The one-dimensional soft-Coulomb model of [H–He–H]⁺

Three electrons on a continuous line repel by w(r) = 1/√(r² + 0.25), in atomic units. Fixed nuclei of charges 1, 2 and 1 at x = −2, 0 and 2 attract each with v(x) = −1/√((x + 2)² + 0.25) − 2/√(x² + 0.25) − 1/√((x − 2)² + 0.25). E is the lowest doublet. Nuclear repulsion is not included.

Bounds, including those on v, orbital energies and Onsager's cost, are rounded outwards (lower ones down, upper ones up). Gaps and the percentage recovered come from the printed numbers.

Cutting the line at ±8 with Neumann conditions can only lower E, and v ≥ −0.516 outside. With one, two or three electrons out there, their repulsion dropped and the rest bounded as below, the energy is at least −6.270 − 0.516 = −6.786, −3.737 − 2 × 0.516 = −4.769 or −3 × 0.516 = −1.548. So a lower bound for |x| < 8 holds on the whole line, up to −6.786.

At the nuclei, v(0) = −1/√4.25 − 4 − 1/√4.25 = −4.970 and v(2) = −1/√16.25 − 2/√4.25 − 2 = −3.218. Inside the cuts, orbitals 1 to 4 have energies of at least −3.737, −2.619, −2.253, −1.482. Dropping w gives E ≥ −2 × 3.737 − 2.619 = −10.093.

Onsager: w is positive definite, so the three electrons with countercharges 0.6, 1.3 and 0.6 at −2, 0 and 2 have energy ≥ 0, self-terms included. In place of their repulsion, v becomes −0.4/√((x + 2)² + 0.25) − 0.7/√(x² + 0.25) − 0.4/√((x − 2)² + 0.25), at a cost of ½(3 + 0.6² + 1.3² + 0.6²)w(0) + 1.56w(2) + 0.36w(4) ≤ 6.257. The new levels inside the cuts give E ≥ −2 × 1.236 − 0.794 − 6.257 = −9.523, recovering 24% of w's effect (about 2.39).

A preliminary trial state gives E ≤ −7.69. Bazley's inequality w ≥ P[P(w + c)⁻¹P]⁻¹P − c holds for any projection P and shift c > 0. If P keeps the orbital products with energy under the cutoff −7.69 + 3c, all others stay at or above −7.69, and a finite matrix gives the bound. Projected singly, the pairs in the orbitals (1,1,2), even or odd under exchange, would trade means for harmonic means:
pair | number | ⟨w⟩ | 1/⟨1/(w + 0.3)⟩ − 0.3
(1,1) even | 1 | 1.316 | 1.150
(1,2) odd | 1.5 | 0.768 − 0.142 ≈ 0.626 | 0.557
(1,2) even | 0.5 | 0.768 + 0.142 ≈ 0.910 | 0.741
First order is about −10.093 + 1.316 + 1.5 × 0.626 + 0.5 × 0.910 ≈ −7.383. The cutoff −6.79 keeps 30 doublets and gives −7.755. The best trial state's main configurations in the first eight orbitals have these uncertified weights.
orbitals | energy | in that matrix's lowest state | in the best trial state
(1,1,2) | −2 × 3.737 − 2.619 = −10.093 | 0.7966 | 0.7628
(1,2,3) | −3.737 − 2.619 − 2.253 = −8.609 | 0.1194 | 0.1433
(1,1,4) | −2 × 3.737 − 1.482 = −8.956 | 0.0795 | 0.0835
(1,3,4) | −3.737 − 2.253 − 1.482 = −7.472 | 0.0023 | 0.0042
(2,3,3) | −2.619 − 2 × 2.253 = −7.125 | 0.0021 | 0.0017
(2,2,4) | −2 × 2.619 − 1.482 = −6.720 | left out | 0.0016
(2,4,4) | −2.619 − 2 × 1.482 = −5.583 | left out | 0.0008
all others | – | 0.0001 | 0.0021

Rayleigh–Ritz with walls at ±8 gives upper bounds, and gaps are relative to w's effect, 2.39.
c | cutoff | Neumann states | lower | upper | gap | time
0.3 | −6.79 | 30 | −7.755 | −7.683 | 3.0% | 50 ms
0.7 | −5.59 | 75 | −7.724 | −7.691 | 1.4% | 70 ms
1.5 | −3.19 | 292 | −7.7086 | −7.6995 | 0.38% | 0.13 s
3 | 1.31 | 1226 | −7.7036 | −7.7014 | 0.092% | 1.6 s
With fewer states, Neumann cuts at ±3 give −7.894 inside but only −8.046 outside, and walls there give −7.469. Neumann cuts at ±5 give −7.708 inside and −7.140 outside, and walls there give −7.699. Altogether −7.7036 ≤ E ≤ −7.7014.

Moving the three nuclei gives:
spacings | nuclear repulsion | that plus E
1, 1 | 4w(1) + w(2) = 4.0628 | [−5.4975, −5.4877]
1.5, 1.5 | 4w(1.5) + w(3) = 2.8586 | [−5.6286, −5.6217]
2, 2 | 4w(2) + w(4) = 2.18835 | [−5.5153, −5.5130]
2.5, 2.5 | 4w(2.5) + w(5) = 1.7679 | [−5.4022, −5.3936]
3.5, 3.5 | 4w(3.5) + w(7) = 1.2739 | [−5.273, −5.261]
So along this path the total has a local minimum between (1, 1) and (2, 2).